Weighted cluster bounds for the extended Hubbard model on a chain with four-rings, hexagons and six sites per cell at n = 1

Spin-½ electrons move on an infinite one-dimensional lattice with sites A, B, C, D, E and F in each cell. Each cell's bonds, with the far end's cell offset in brackets, are of three types:
  α: A–D, A–E, C–D, C–E
  β: C–F, B–A(1)
  γ: D–D(1), E–E(1)
Coordination numbers are 3 for A and C, 1 for B and F, and 4 for D and E.

  H = Σ_bonds [−t T_ij + V q_i q_j] + Σ_sites (U/2) q_i²,

with T_ij = Σ_σ (c†_iσ c_jσ + h.c.) and q_i = n_i − 1. Here t = 1, V = 1 and U = 2. There is n = 1 electron per site, and e is the ground-state energy per site. How well do clusters of 2 to 8 sites bound e from below?

Bounds are rounded outwards (lower ones down, upper ones up), and levels are rounded down unless marked “about”. Unless stated otherwise, gaps and percentages come from the printed numbers.

Single bonds. Sharing each site's terms equally among its bonds writes H as a sum of two-site operators h.
  α, 4 per cell (1 = A, 2 = D): h = −T_12 + q_1 q_2 + (1/3) q_1² + 0.25 q_2². With N = 0 to 4 electrons the lowest levels are 19/12, 7/24 − (1/24)√577 ≥ −0.7093, −5/24 − (1/24)√2329 ≥ −2.2192, 7/24 − (1/24)√577 ≥ −0.7093 and 19/12.
  β, 2 per cell (1 = C, 2 = F): h = −T_12 + q_1 q_2 + (1/3) q_1² + q_2². The levels are 7/3, 2/3 − (1/3)√10 ≥ −0.3875, 1/6 − (1/6)√145 ≥ −1.8403, 2/3 − (1/3)√10 ≥ −0.3875 and 7/3.
  γ, 2 per cell (1 = D, 2 = D): h = −T_12 + q_1 q_2 + 0.25(q_1² + q_2²). The levels are 1.5, −0.75, −0.25 − 0.25√65 ≥ −2.2656, −0.75 and 1.5.
The minima add, so e ≥ [4 × (−2.2192) + 2 × (−1.8403) + 2 × (−2.2656)]/6 = −2.8481.

Upper bounds come from trial states. Uncorrelated sites, filled at random so as to minimize just the on-site terms, have energy 0. A Hartree–Fock state in a doubled cell (densities that differ by up to 1.15 on equivalent sites) gives e ≤ −1.1035. Matrix-product states of bond dimension 16, 40 and 100 give e ≤ −1.0661, −1.1096 and −1.1259. A gap is the distance from a lower bound to −1.1259, relative to the energy 1.1259 gained over the uncorrelated sites.

Anderson's clusters. Averaging a ground state over the lattice's symmetries keeps its energy and gives equivalent terms equal means. The equivalent sites are A ~ C, B ~ F and D ~ E. So if a cluster operator h has the same total coefficient, for each type of term, as one cell of H, then 6e = ⟨h⟩, which is at least the lowest level λ of h over all sectors of particle number and Sᶻ. Particle–hole symmetry makes a chemical potential unnecessary. A cluster's means refer to the lowest state of h, or to a mixture if there are several. Several clusters (I, II, …) may share h, and then their λ add. In equal sharing, each of them counts once for every symmetric copy that it has per cell. The table gives the lower bound on e when each total is shared equally, and when the shares are optimized. Sites are named by position, so B1 is site B of cell 1.
row | sites | shape | bonds | largest sector | equal weights | optimized | gap | seconds
(a) | B0 A1 D1; A0 D0 D1 | path; path | 1α 1β; 1α 1γ | 9 | −1.8632 | −1.7971 | 60% | <0.1
(b) | B0 D0 A1 D1 | path | 1α 1β 1γ | 36 | −1.7919 | −1.7732 | 57% | <0.1
(c) | A0 C0 D0 F0 D1 | tree | 2α 1β 1γ | 100 | −1.6283 | −1.5621 | 39% | <0.1
(d) | B0 D0 A1 D1 E1 | tree | 2α 1β 1γ | 100 | −1.6589 | −1.5720 | 40% | 0.1
(e) | A0 C0 D0 E0 F0 D1 | 4-ring, two dangling sites | 4α 1β 1γ | 400 | −1.7217 | −1.4690 | 30% | 0.3
(f) | B0 D0 A1 C1 D1 D2 | tree | 2α 1β 2γ | 400 | −1.5339 | −1.4038 | 25% | 0.2
(g) | B0 D0 A1 C1 D1 E1 F1 | 4-ring, three dangling sites | 4α 2β 1γ | 1225 | −1.5449 | −1.4570 | 29% | 0.8
(h) | A0 B0 D0 E0 A1 C1 D1 E1 | 4-ring, two 6-rings, one dangling site | 6α 1β 2γ | 4900 | −1.6283 | −1.4555 | 29% | 7
(i) | B0 D0 A1 C1 D1 E1 F1 D2 | 4-ring, four dangling sites | 4α 2β 2γ | 4900 | −1.3096 | −1.2435 | 10% | 2
With equal weights (e), (g) and (h) each lose to some smaller cluster. At equal size, optimized (f) beats (e) and (i) beats (h) despite having fewer bonds.

Number the sites as listed, from 1. Row (a) has bonds α 23, β 12 in I and α 12, γ 23 in II. Its optimized weights round to
  h on I = −1.74 T_23 − 2 T_12 + 1.38 q_2² + 2 q_1² − 0.59 q_3² + 1.66 q_2 q_3 + 2 q_1 q_2.
  h on II = −2.26 T_12 − 2 T_23 + 0.62 q_1² + 2.13 q_2² + 0.46 q_3² + 2.34 q_1 q_2 + 2 q_2 q_3.
With 0, 1, 2, … electrons the lowest levels are about 6.45, −0.47, −5.105, −5.105, −5.105, −0.47, 6.45 on I; 7.55, −0.61, −5.678, −5.678, −5.678, −0.61, 7.55 on II. The proved minima give e ≥ [−5.1047 − 5.6779]/6 = −1.7971.

Row (e) has bonds α 13 14 23 24, β 25, γ 36. Its optimized weights round to
  h = −1.04 T_13 − 2.01 T_23 − 0.95 T_24 − 2 T_25 − 2 T_36 + 0.11 q_1² + 1.89 q_2² + 2 q_5² + 1.28 q_3² + 0.02 q_4² + 0.7 q_6² + 0.89 q_1 q_3 − 0.08 q_1 q_4 + 2.1 q_2 q_3 + 1.09 q_2 q_4 + 2 q_2 q_5 + 2 q_3 q_6.
The levels are about 14.00, 4.49, −2.80, −6.40, −8.807, −8.810, −8.815, −8.810, −8.807, −6.40, −2.80, 4.49, 14.00. The proved minimum gives e ≥ −8.8155/6 ≥ −1.4693. A separate certificate, not shown, has less rounded coefficients, and its own minimum over all particle numbers gives −1.4690.

Row (f) has bonds α 35 45, β 13, γ 25 56. Its optimized weights round to
  h = −2.61 T_35 − 1.39 T_45 − 2 T_13 − 2(T_25 + T_56)/2 + 1.66 q_3² + 0.34 q_4² + 2 q_1² + 0.34(q_2² + q_6²)/2 + 1.66 q_5² + 3.26 q_3 q_5 + 0.74 q_4 q_5 + 2 q_1 q_3 + 2(q_2 q_5 + q_5 q_6)/2.
The levels are about 14.00, 3.56, −4.02, −7.14, −8.422, −8.391, −8.423, −8.391, −8.422, −7.14, −4.02, 3.56, 14.00. The proved minimum gives e ≥ −8.4233/6 ≥ −1.4039. A separate certificate with less rounded coefficients gives −1.4038.

Row (i) has bonds α 35 36 45 46, β 13 47, γ 25 58. In its certificate, h is the sum over rows of the coefficient times the average of the operators.
operators | equal share | mean at equal shares (uncertified) | optimized coefficient, rounded
T_ij on α bonds, total −4:
  T_35, T_45 | 1/2 | 0.52 | −2.68
  T_36, T_46 | 1/2 | 1.07 | −1.32
q_i² on D and E, total 2:
  q_2², q_8² | 1/2 | 0.33 | 0.44
  q_5² | 1/4 | 0.53 | 1.5
  q_6² | 1/4 | 0.43 | 0.06
q_i q_j on α bonds, total 4:
  q_3 q_5, q_4 q_5 | 1/2 | −0.12 | 3.03
  q_3 q_6, q_4 q_6 | 1/2 | −0.21 | 0.97
The terms that leave no choice add −2(T_13 + T_47)/2 − 2(T_25 + T_58)/2 + 2(q_3² + q_4²)/2 + 2(q_1² + q_7²)/2 + 2(q_1 q_3 + q_4 q_7)/2 + 2(q_2 q_5 + q_5 q_8)/2.
The levels are about 14.00, 6.16, 0.35, −2.53, −4.78, −6.17, −7.31, −7.462, −7.461, −7.462, −7.31, −6.17, −4.78, −2.53, 0.35, 6.16, 14.00. The proved minimum gives e ≥ −7.4623/6 ≥ −1.2438. A separate certificate with less rounded coefficients gives −1.2435. Equal weights let ⟨T_36⟩ exceed ⟨T_35⟩ by 0.55, and the optimum brings both to about 0.74.

Reweighting (i) gains 0.0661, or 36% of its gap at equal weights. By the unrounded bounds of separate runs, reweighting only T_ij gives 57% of that gain, only q_i² gives 29% and only q_i q_j gives 11%. Reweighting all but T_ij gives 64%, all but q_i² gives 58% and all but q_i q_j gives 94%.

The gap 0.1176 of (i) splits among the terms of H by the difference of their uncertified means:
term | coefficient per site | mean in the bound | in the best trial state | part of the gap
T_ij on α bonds | −2/3 | 0.738 | 0.635 | 0.069
T_ij on β bonds | −1/3 | 1.564 | 1.616 | −0.017
T_ij on γ bonds | −1/3 | 1.119 | 0.862 | 0.086
q_i² on A and C | 1/3 | 0.477 | 0.503 | 0.009
q_i² on B and F | 1/3 | 0.410 | 0.502 | 0.031
q_i² on D and E | 1/3 | 0.526 | 0.620 | 0.031
q_i q_j on α bonds | 2/3 | −0.187 | −0.239 | −0.035
q_i q_j on β bonds | 1/3 | −0.323 | −0.409 | −0.029
q_i q_j on γ bonds | 1/3 | −0.288 | −0.369 | −0.027

Result: −1.2435 ≤ e ≤ −1.1259, a gap of 10%. The lower bound comes from the separate certificate for row (i). The best mean-field energy found, −1.1035, is too high by 0.0224 to 0.1400.